A two-dimensional donor with Rashba and Dresselhaus couplings, in an in-plane Zeeman field

In effective atomic units, H = ½p² + 0.25σ_xp_y − 0.75σ_yp_x − 0.25σ_x − 1/r, with Pauli matrices σ. The Rashba and Dresselhaus constants are 0.5 and −0.25, with x along [110]. Enclose E, the lowest level with even parity under x → −x combined with σ_x, in the 2D continuum.

Bounds, including intermediate ones, are rounded outwards (lower ones down, upper ones up), and each ε up to which W ≥ 0 is proved is rounded down. Gaps and percentages come from the printed numbers.

Without the attraction, H₀ has the lowest band ½p² − √((0.25p_y − 0.25)² + (0.75p_x)²). At its minimum the spin makes an angle with the field whose cosine is 0.5, and the energy is E₀ = −0.75²/2 − 0.25²/1 = −0.34375. Below, a label (m, spin) stands for its normalized projection on the mirror sector, so that m = 0 with ↑ has the spinor (|↑⟩ + |↓⟩)/√2.

Absorbing the coupling into a matrix gauge field costs at most (0.0625 + 0.5625)/2, so the diamagnetic inequality gives E ≥ −2 − 0.3125 − 0.25 = −2.5625. Giving 0.36p² to the attraction puts its lowest level in this sector, n = 1/2, at −2/0.72. Then the band of H₀ − 0.36p² starts at −0.75²/0.56 − 0.28·0.25²/1 ≥ −1.022. Together, E ≥ −3.800. From above, the trial function e^(−λr) with n, m, spin = 1/2, 0, ↑ has ⟨H⟩ = 0.5λ² − 2λ − 0.25, and λ = 2 gives E ≤ −2.25.

To prove E ≥ ε, show that H − ε has no negative eigenvalue. For a share t of the kinetic energy, write H − ε = [t(p² + λ²)/2 − 1/r] + W. The bracket is diagonal in the Sturmians, which are Coulomb functions with the common exponent λ and ⟨1/r⟩ = 1. Its entries are tλn − 1, with n = radial nodes + |m| + ½, so only the first few are negative. If W ≥ 0, then W ≥ WP(PWP)⁻¹PW for any projector P (Aronszajn), and with P on a few Sturmians that leaves a finite matrix. For one function φ, with w = ⟨s, Wφ⟩ on each Sturmian s, the determinant changes sign, so that one negative eigenvalue is lifted, if ⟨φ, Wφ⟩ + Σw²/(tλn − 1) < 0. Sturmians left out of a table have w = 0.

Take t = 0.69, λ = 2.2 and ε = −2.63. Then the band of H₀ − 0.345p² starts at −0.75²/0.62 − 0.31·0.25²/1 ≥ −0.92664. That is at least ε + tλ²/2 = −0.9602, so W ≥ 0. For the single Sturmian φ with n, m, spin = 1/2, 0, ↑,
  Wφ = [0.341/r + 0.21 + 0.25σ_xp_y − 0.75σ_yp_x − 0.25σ_x]φ.
The table has each operator's element between s and φ at λ = 1. By scaling, w is their sum with the weights 0.21/2.2 ≈ 0.0954545, 0.25, −0.75 and −0.25/2.2 ≈ −0.113636, plus 0.341 for s = φ.
s (n, m, spin) | overlap | σ_xp_y | σ_yp_x | σ_x | w | tλn − 1 | w²/(tλn − 1)
1/2, 0, ↑ | 1/2 | 0 | 0 | 1/2 | 0.3319 | −0.241 | −0.4571
3/2, 0, ↑ | −1/2 | 0 | 0 | −1/2 | 0.009091 | 1.277 | 6.5e-5
3/2, 1, ↑ | 0 | √2/4 | √2/4 | 0 | −0.1768 | 1.277 | 0.02448
3/2, 1, ↓ | 0 | √2/4 | −√2/4 | 0 | 0.3536 | 1.277 | 0.09791
The last column and ⟨φ, Wφ⟩ = 0.3319 add up to −0.0027 < 0. That lifts the bracket's only negative entry, so E ≥ −2.63.

A mixture φ = Σ c·s does better, at t = 0.58, λ = 2.5 and ε = −2.53. Then the band of H₀ − 0.29p² starts at −0.75²/0.84 − 0.42·0.25²/1 ≥ −0.69590. That covers ε + tλ²/2 = −0.7175. With ⟨X⟩ for ⟨s, Xφ⟩ at λ = 2.5,
  w = ⟨s, Wφ⟩ = 1.05·n·c − 0.595⟨1⟩ + 0.25⟨σ_xp_y⟩ − 0.75⟨σ_yp_x⟩ − 0.25⟨σ_x⟩.
s (n, m, spin) | c | ⟨1⟩ | ⟨σ_xp_y⟩ | ⟨σ_yp_x⟩ | ⟨σ_x⟩ | w | tλn − 1 | w²/(tλn − 1)
1/2, 0, ↑ | 15 | 3.200 | −0.3536 | 1.061 | 3.200 | 4.287 | −0.275 | −66.83
3/2, 0, ↑ | −1 | −3.600 | 0 | 0 | −3.600 | 1.467 | 1.175 | 1.832
3/2, 1, ↑ | 1 | 0.6000 | 5.303 | 5.303 | −1.200 | −1.134 | 1.175 | 1.094
3/2, 1, ↓ | −2 | −1.200 | 5.303 | −5.303 | 0.6000 | 2.717 | 1.175 | 6.283
5/2, 0, ↑ | 0 | 0.40000 | 0.35355 | −1.0607 | 0.40000 | 0.5459 | 2.625 | 0.11
5/2, 1, ↑ | 0 | −0.3464 | −0.6124 | −0.6124 | 0.6928 | 0.3391 | 2.625 | 0.044
5/2, 1, ↓ | 0 | 0.6928 | −0.6124 | 0.6124 | −0.3464 | −0.9380 | 2.625 | 0.34
5/2, 2, ↑ | 0 | 0 | −1.732 | −1.732 | 0 | 0.8660 | 2.625 | 0.29
5/2, 2, ↓ | 0 | 0 | 0.8660 | −0.8660 | 0 | 0.8660 | 2.625 | 0.29
Here Σ cw = 56.27 and the last column sums to −56.55. Their total is negative, so E ≥ −2.53.

Now P takes all Sturmians with n ≤ N. The upper bound is Rayleigh–Ritz's in the same shells, with its own λ, and both are checked in interval arithmetic.
N | functions | λ | t | lower | upper | gap/binding | seconds, given λ
1/2 | 1 | 2.3 | 0.66 | −2.63 | −2.25 | 0.17 | 0.01
3/2 | 4 | 2.2 | 0.67 | −2.5227 | −2.508 | 0.0068 | 0.009
5/2 | 9 | 2.2 | 0.67 | −2.51982 | −2.51915 | 3.1e-4 | 0.009
9/2 | 25 | 2.2 | 0.67 | −2.51967252 | −2.51967169 | 3.8e-7 | 0.01
The binding energy obeys 2.17592169 ≤ E₀ − E ≤ 2.17592252, and relative gaps use its lower end. The earlier lower bounds fall short of the best upper one by 2.0% (diamagnetic inequality), 59% (shared kinetic energy), 5.1% (one-function projection) and 0.47% (mixture).

Perturbation theory from −2 adds −0.25 at first order, and −0.3125 (|m| = 1) at second order. Its total, −2.5625, is below the best lower bound by 2.0% of the binding energy.

At N = 5/2 and λ = 2.2, a small t leaves more Sturmians with tλn < 1, and a large t makes W ≥ 0 fail sooner:
t | 1/(tλ) | W ≥ 0 is proved up to ε = | lower
0.07 | 6.49 | −0.530 | none found
0.2 | 2.27 | −0.886 | −2.5254
0.4 | 1.14 | −1.475 | −2.5207
0.67 | 0.678 | −2.495 | −2.51982
0.83 | 0.548 | −3.674 | −3.68

The best Ritz function's moments (uncertified), with the first trial's in brackets, are ⟨1/r⟩ ≈ 4.06 (4.00), ⟨r⟩ ≈ 0.488 (0.500), ⟨σ_xp_y⟩ ≈ −0.216 (0), ⟨σ_yp_x⟩ ≈ 0.649 (0) and ⟨σ_x⟩ ≈ 0.872 (1.00). The weights of abs(m) = 0, 1 and 2 are 0.9250, 0.0729 and 0.0021.

Varying the Zeeman field:
Zeeman field | E₀ | binding at least | at most
0 | −9/32 | 2.0257 | 2.0258
0.125 | −19/64 | 2.1150 | 2.1151
0.25 | −0.34375 | 2.1759 | 2.1760
0.5 | −0.53125 | 2.2102 | 2.2103
1 | −33/32 | 2.1706 | 2.1707
So the binding energy isn't monotonic in it.

The sector's lowest level of H + gσ_x is concave in g, and its slope is the mean ⟨σ_x⟩. So the chords between lower bounds at ±g and E ≤ −2.51967169 enclose that mean.
g | lower at g | lower at −g | mean ≥ | ≤
0.07 | −2.45903491 | −2.58101918 | 0.866 | 0.877
0.007 | −2.51357547 | −2.52577665 | 0.8708 | 0.8722
0.0008 | −2.51897536 | −2.52036978 | 0.8704 | 0.8727